The best constant in an uncertainty relation for ⟨r³⟩

(a) For a particle in four dimensions and ħ = 1, let K be the infimum of ⟨p²⟩⟨r³⟩^(2/3) over states with angular momentum ℓ = 1. Enclose K, and compare it with Heisenberg's 9 for ⟨p²⟩⟨r²⟩.
(b) For a particle in four dimensions and ħ = 1, let K be the infimum of ⟨p²⟩⟨r³⟩^(2/3) over states with angular momentum ℓ = 3. Enclose K, and compare it with Heisenberg's 25 for ⟨p²⟩⟨r²⟩.

Bounds are rounded outwards (lower ones down, upper ones up). Gaps and percentages come from the rounded numbers as printed, and a percentage after “at least” is rounded down.

(a) Dilating a state turns ⟨p²⟩ + ⟨r³⟩ into ⟨p²⟩/s² + s³⟨r³⟩. Minimizing over dilations shows that for H = p² + V, with V = r³, the lowest energy E₀ with angular momentum ℓ = 1 satisfies K = (3·2^(2/3)·5^(1/3)/25)E₀^(5/3). Writing ψ = rYf(r), with Y a spherical harmonic, makes f a radial function in 6 dimensions, with ∇²f = f″ + 5f′/r and weight r⁵.

For real W(r), integrating ‖f′ + Wf‖² by parts gives H = A†A + U, with A = d/dr + W and U = V + div W − W², where div W = W′ + 5W/r (it is enough to treat f that vanish near r = 0). As A†A ≥ 0, E₀ ≥ inf U, and a number lies under U if the difference can be written with no negative term.

With W = ar, U = r³ − a²r² + 6a, and inf U is largest near a = 1.46. For W = 3r/2,
  div W = 9 and W² = 9r²/4
  U = r³ − 9r²/4 + 9
  U − 117/16 = r³ − 9r²/4 + 27/16 = (r − 3/2)²(r + 3/4) ≥ 0
so E₀ ≥ 117/16 > 7.312. Hence K ≥ (3·2^(2/3)·5^(1/3)/25)(117/16)^(5/3) > 8.973.

With W = kr + b + a/r, U = r³ − k²r² − 2bkr − 2ak − b² + 6k + (5b − 2ab)/r + (4a − a²)/r², and inf U is largest near a = 0.469, b = −1.05 and k = 1.99. For W = 2r − 43/40 + 1/(2r),
  div W = 12 − 43/(8r) + 2/r² and W² = 4r² − 43r/10 + 5049/1600 − 43/(40r) + 1/(4r²)
  U = r³ − 4r² + 43r/10 + 14151/1600 − 43/(10r) + 7/(4r²)
  r²(U − 303/40) = r⁵ − 4r⁴ + 43r³/10 + 2031r²/1600 − 43r/10 + 7/4 = (r − 8/5)²[r(r − 4/5)² + (4/5)(r − 73/80)² + 1073/188000] + (81/3760)(r − 266/225)² ≥ 0
so E₀ ≥ 303/40 = 7.575. Hence K ≥ (3·2^(2/3)·5^(1/3)/25)(303/40)^(5/3) > 9.516.

Upper bound. The mean energy of any trial state is at least E₀. The state f = e^(−a²r²/2) has ⟨rⁿ⁺²⟩/⟨rⁿ⟩ = (n + 6)/(2a²) and ⟨r⟩ = 15√π/(16a), and kinetic energy 3a². So ⟨H⟩ = 3a² + 105√π/(32a³), which has a minimum near a = 1.24, and a = 5/4 gives E₀ ≤ 75/16 + 42√π/25 < 7.666. The same formula turns that into K ≤ (3·2^(2/3)·5^(1/3)/25)(7.666)^(5/3) < 9.709.

So 9.516 ≤ K ≤ 9.709, a gap of 2.0% of K itself. Numerically (uncertified) K ≈ 9.6684. On the same scale the lower bounds 8.973 and 9.516 miss it by 7.2% and 1.6%, and the upper by 0.42%. Heisenberg's constant 9 is valid but at least 5% too small.

(b) Minimizing over dilations shows that for H = p² + V, with V = r³, the lowest energy E₀ with angular momentum ℓ = 3 satisfies K = (3·2^(2/3)·5^(1/3)/25)E₀^(5/3). Writing ψ = r³Yf(r), with Y a spherical harmonic, makes f a radial function in 10 dimensions, with ∇²f = f″ + 9f′/r and weight r⁹.

For real W(r), integrating ‖f′ + Wf‖² by parts gives H = A†A + U, with A = d/dr + W and U = V + div W − W², where div W = W′ + 9W/r (it is enough to treat f that vanish near r = 0).

With W = ar, U = r³ − a²r² + 10a, and inf U is largest near a = 1.62. For W = 5r/3,
  div W = 50/3 and W² = 25r²/9
  U = r³ − 25r²/9 + 50/3
  U − 202/15 = r³ − 25r²/9 + 16/5 = (r − 9/5)²(r + 151/720) + (49/80)(r − 71/35)² ≥ 0
so E₀ ≥ 202/15 > 13.466. Hence K ≥ (3·2^(2/3)·5^(1/3)/25)(202/15)^(5/3) > 24.828.

With W = kr + b + a/r, U = r³ − k²r² − 2bkr − 2ak − b² + 10k + (9b − 2ab)/r + (8a − a²)/r², and inf U is largest near a = 0.976, b = −1.71 and k = 2.30. For W = 23r/10 − 69/40 + 1/r,
  div W = 23 − 621/(40r) + 8/r² and W² = 529r²/100 − 1587r/200 + 12121/1600 − 69/(20r) + 1/r²
  U = r³ − 529r²/100 + 1587r/200 + 24679/1600 − 483/(40r) + 7/r²
  r²(U − 3461/250) = r⁵ − 529r⁴/100 + 1587r³/200 + 12643r²/8000 − 483r/40 + 7 = (r − 5/4)²[r(r − 39/20)² + (111/100)(r − 881/444)² + 643/888000] + (1/16)(r − 33/20)² + r/6400 + 1/6400 ≥ 0
so E₀ ≥ 3461/250 = 13.844. Hence K ≥ (3·2^(2/3)·5^(1/3)/25)(3461/250)^(5/3) > 25.999.

Upper bound. The state f = e^(−a²r²/2) has ⟨rⁿ⁺²⟩/⟨rⁿ⟩ = (n + 10)/(2a²) and ⟨r⟩ = 315√π/(256a), and kinetic energy 5a². So ⟨H⟩ = 5a² + 3465√π/(512a³), which has a minimum near a = 1.29, and a = 51/40 gives E₀ ≤ 2601/320 + 48125√π/14739 < 13.916. The same formula turns that into K ≤ (3·2^(2/3)·5^(1/3)/25)(13.916)^(5/3) < 26.225.

So 25.999 ≤ K ≤ 26.225, a gap of 0.86% of K itself. Numerically (uncertified) K ≈ 26.1397. On the same scale the lower bounds 24.828 and 25.999 miss it by 5.0% and 0.54%, and the upper by 0.33%. Heisenberg's constant 25 is valid but at least 3% too small.